The anatomy of a DQG certificate for H₂AlPH₂ with its H1–Al–P–H3 dihedral at 90°, (8e, 8o)

The model geometry is Cs, with these bond lengths in Å: Al–P 2.33; Al–H1, Al–H2 1.59; P–H3, P–H4 1.42. Angles: H1–Al–P 119°, H3–P–Al 96°. Dihedrals: H1–Al–P–H3 45°, H2–Al–P–H3 −141°. From there the two halves turn rigidly about Al–P, until the dihedral H1–Al–P–H3 is 90°. H is the Coulomb Hamiltonian of 8 electrons in the 8 natural orbitals of a singlet CASSCF/def2-SVP solution, with 12 inner orbitals kept full. This finite model is defined by its integrals in double precision, and its lower bounds say nothing about the continuum.

Orbitals (main atomic weights; outer means beyond the valence shells):
1: σ(Al–P, P–H4); P 3s 50%, P 3p 19%
2: σ(Al–H2); H2 1s 51%, Al 3p 24%
3: σ(P–H4); P 3p 49%, H4 1s 37%
4: on P; P 3p 70%, P 3s 10%
5: σ*(Al–P, P–H4); P 3p 34%, H4 1s 26%, Al 3s 12%, non-valence 11%
6: σ*(Al–H2, P–H4); H2 1s 22%, P 3p 21%, Al 3s 18%
7: σ*(Al–P, Al–H2); Al 3p 29%, P 3p 16%, H2 1s 9%, non-valence 34%
8: outer P d

The determinant Φ with occupations |22220000⟩ lies at −584.7868 hartree. E is H's lowest singlet eigenvalue, in millihartree (mEh) from there, and −E will be called the correlation energy. Which spin and symmetry blocks of the D, Q and G conditions carry the lower bound, and which squares hold its slack?

Energy bounds are rounded outwards (lower ones down, upper ones up). The gaps and percentages that follow come from the printed numbers, except the channels' shares in Φ and Ψ, which are rounded to add up to 100%.

⟨H⟩ is linear in the one- and two-electron density matrices (the moments), so its minimum under conditions that every state obeys is a lower bound, here certified in interval arithmetic. The minimizing moments are called the optimum. With annihilators a, occupations n = a†a and their total N, ⟨B†B⟩ ≥ 0 for any linear combination B of monomials aa (D), a†a† (Q) or a†a (G). The moments are spin-invariant, and obey the sum rules ⟨X(N − 8)⟩ = ⟨XS_z⟩ = 0 for X = 1 or a†a. So the 8 electrons form 10 singlet and 18 triplet pairs, as do the 8 holes. The singlet operators are P(p,q) = (a_p↑a_q↓ + a_q↑a_p↓)/√2, P(p,p) = a_p↑a_p↓ and C(p,q) = (a†_p↑a_q↑ + a†_p↓a_q↓)/√2, and the triplets are represented by R(p,q) = a_p↑a_q↑ and M(p,q) = a†_p↑a_q↓. Each condition thus splits into a singlet and a triplet channel, which are matrices with a row for each operator.

Full CI (1,764 singlet functions) gives a state Ψ with the leading weights |22220000⟩ 0.957, |22202000⟩ 0.0042, |22022000⟩ 0.0038, |22111001⟩ 0.0030, |22111010⟩ 0.0027, |22111100⟩ 0.0026 and occupations 1.994, 1.979, 1.972, 1.967, 0.036, 0.023, 0.017, 0.013. Ψ proves E ≤ −56.10 and is numerically exact, so a lower bound's gap to that is its own slack. DQG gives E ≥ −65.34 in 1.1 s, a gap of 9.24 mEh, or 16% of the correlation energy.

The multipliers found write H − L = Σ w B†B, with L the bound and w ≥ 0 in mEh, up to the sum rules and the spin average. So in Φ the squares add up to −L = 65.34 mEh. These are the largest, with the leading terms of each normalized B (all such details are uncertified).
block | terms of B that annihilate Φ | its other terms | w | ⟨B†B⟩ in Φ | product
G singlet | 0.48 C(3,5) + 0.34 C(4,6) + 0.31 C(4,8) + … | −0.19 C(3,3) + 0.11 C(4,4) + 0.08 C(5,3) + 0.05 C(6,4) + 0.05 C(1,1) + … | 695 | 0.015 | 10.4
G singlet | 0.55 C(2,6) + 0.35 C(2,5) + 0.32 C(4,7) + … | 0.06 C(6,2) + 0.05 C(1,1) − 0.05 C(4,4) + 0.05 C(5,2) − 0.04 C(5,4) + … | 627 | 0.016 | 10.0
Q singlet | 0.67 P†(1,1) + 0.47 P†(3,3) + 0.43 P†(4,4) + … | 0.08 P†(5,5) + 0.06 P†(8,8) + 0.05 P†(7,7) + 0.04 P†(6,6) − 0.04 P†(6,7) + … | 431 | 0.017 | 7.33
D singlet | 0.44 P(7,7) + 0.44 P(8,8) + 0.39 P(5,5) + … | 0.09 P(3,3) + 0.06 P(1,1) + 0.06 P(4,4) − 0.03 P(3,4) − 0.02 P(1,3) + … | 361 | 0.017 | 6.14
That is 52% of the sum.

In Ψ they add up to the gap, and the bound would be exact if every B annihilated Ψ. These are the largest there.
block | terms of B that annihilate Φ | its other terms | w | ⟨B†B⟩ in Ψ | product
G singlet | 0.48 C(3,5) + 0.34 C(4,6) + 0.31 C(4,8) + … | −0.19 C(3,3) + 0.11 C(4,4) + 0.08 C(5,3) + 0.05 C(6,4) + 0.05 C(1,1) + … | 695 | 0.0011 | 0.765
G triplet | 0.38 M(6,8) − 0.35 M(1,1) − 0.30 M(1,4) + … | 0.01 M(8,4) + 0.01 M(6,4) + … | 353 | 0.0017 | 0.600
G singlet | 0.39 C(5,7) + 0.35 C(4,8) + 0.31 C(7,8) + … | 0.21 C(3,3) − 0.16 C(4,4) − 0.05 C(1,1) + 0.04 C(5,3) + … | 203 | 0.0026 | 0.528
G triplet | 0.49 M(5,7) − 0.32 M(3,4) − 0.30 M(4,4) + … | 0.01 M(6,3) − 0.01 M(5,3) + … | 458 | 0.00098 | 0.449
That is 25% of the sum.

Each channel's share of those two sums, over all its squares before rounding, and the bound without it:
channel | rows | in Φ | in Ψ | E ≥ without it | factor on the gap
D singlet | 36 | 20% | 13% | −67.70 | ×1.26
D triplet | 28 | < 1% | 2% | −65.42 | ×1.01
Q singlet | 36 | 20% | 15% | −69.22 | ×1.42
Q triplet | 28 | < 1% | 3% | −65.41 | ×1.01
G singlet | 64 | 50% | 40% | −136.4 | ×8.69
G triplet | 64 | 10% | 27% | −70.99 | ×1.61

Without the G singlet, the optimum violates G, for example on orbitals 5 [σ*(Al–P, P–H4)] and 8 [outer P d]. Take B₁ = a†₅↑a₈↑ and B₂ = a†₅↓a₈↓.
rounded mean of | Ψ | optimum
B₁†B₁ = (1−n₅↑)n₈↑ = n₈↑ − n₅↑n₈↑ | 0.005 | −0.004
B₂†B₂ = (1−n₅↓)n₈↓ = n₈↓ − n₅↓n₈↓ | 0.005 | −0.004
B₁†B₂ = a†₈↑a₅↑a†₅↓a₈↓ = −a†₅↓a†₈↑a₈↓a₅↑ | 0.000 | −0.012
The last column's −0.004 for B₁ is already impossible, and the cross term makes it worse. For B = B₁ + B₂, ⟨B†B⟩ = −0.004 − 0.004 − 2×0.012 = −0.032, against 0.010 in Ψ.

Without the G triplet, the optimum violates G, for example on orbitals 1 [σ(Al–P, P–H4)] and 4 [on P]. Take B₁ = a†₄↑a₁↓ and B₂ = a†₁↑a₄↓.
rounded mean of | Ψ | optimum
B₁†B₁ = n₁↓(1−n₄↑) = n₁↓ − n₁↓n₄↑ | 0.0160 | 0.0113
B₂†B₂ = (1−n₁↑)n₄↓ = n₄↓ − n₁↑n₄↓ | 0.0025 | 0.0021
B₁†B₂ = a†₁↓a₄↑a†₁↑a₄↓ = −a†₁↑a†₁↓a₄↓a₄↑ | −0.0032 | −0.0068
In the last column the cross term's size exceeds the Cauchy–Schwarz limit √(0.0113×0.0021) = 0.0049. For B = B₁ + 2B₂, ⟨B†B⟩ = 0.0113 + 4×0.0021 − 4×0.0068 = −0.0075, against 0.0132 in Ψ.

Without the Q singlet, the optimum violates Q, for example on orbitals 1 [σ(Al–P, P–H4)], 3 [σ(P–H4)] and 5 [σ*(Al–P, P–H4)]. Take B₁ = a†₅↑a†₅↓, B₂ = a†₃↑a†₃↓ and B₃ = a†₁↑a†₁↓.
rounded mean of | Ψ | optimum
B₁†B₁ = (1−n₅↑)(1−n₅↓) = 1 − n₅↑ − n₅↓ + n₅↑n₅↓ | 0.9737 | 0.9707
B₂†B₂ = (1−n₃↑)(1−n₃↓) = 1 − n₃↑ − n₃↓ + n₃↑n₃↓ | 0.0083 | 0.0084
B₃†B₃ = (1−n₁↑)(1−n₁↓) = 1 − n₁↑ − n₁↓ + n₁↑n₁↓ | 0.0018 | 0.0038
B₁†B₂ = a₅↓a₅↑a†₃↑a†₃↓ = a†₃↑a†₃↓a₅↓a₅↑ | −0.0616 | −0.0735
B₁†B₃ = a₅↓a₅↑a†₁↑a†₁↓ = a†₁↑a†₁↓a₅↓a₅↑ | −0.0181 | −0.0339
B₂†B₃ = a₃↓a₃↑a†₁↑a†₁↓ = a†₁↑a†₁↓a₃↓a₃↑ | 0.0030 | −0.0021
For B = B₁ + 7B₂ + 7B₃, the last column gives ⟨B†B⟩ = 0.9707 + 49×0.0084 + 49×0.0038 − 14×0.0735 − 14×0.0339 − 98×0.0021 = −0.1409, against 0.6468 in Ψ.

Without the D singlet, the optimum violates D, for example on orbitals 1 [σ(Al–P, P–H4)], 7 [σ*(Al–P, Al–H2)] and 8 [outer P d]. Take B₁ = a₁↓a₁↑, B₂ = a₇↓a₇↑ and B₃ = a₈↓a₈↑.
rounded mean of | Ψ | optimum
B₁†B₁ = n₁↑n₁↓ | 0.9956 | 0.9913
B₂†B₂ = n₇↑n₇↓ | 0.0028 | 0.0037
B₃†B₃ = n₈↑n₈↓ | 0.0023 | 0.0029
B₁†B₂ = a†₁↑a†₁↓a₇↓a₇↑ | −0.0248 | −0.0533
B₁†B₃ = a†₁↑a†₁↓a₈↓a₈↑ | −0.0156 | −0.0416
B₂†B₃ = a†₇↑a†₇↓a₈↓a₈↑ | 0.0021 | −0.0003
For B = B₁ + 8B₂ + 8B₃, the last column gives ⟨B†B⟩ = 0.9913 + 64×0.0037 + 64×0.0029 − 16×0.0533 − 16×0.0416 − 128×0.0003 = −0.1431, against 0.9444 in Ψ.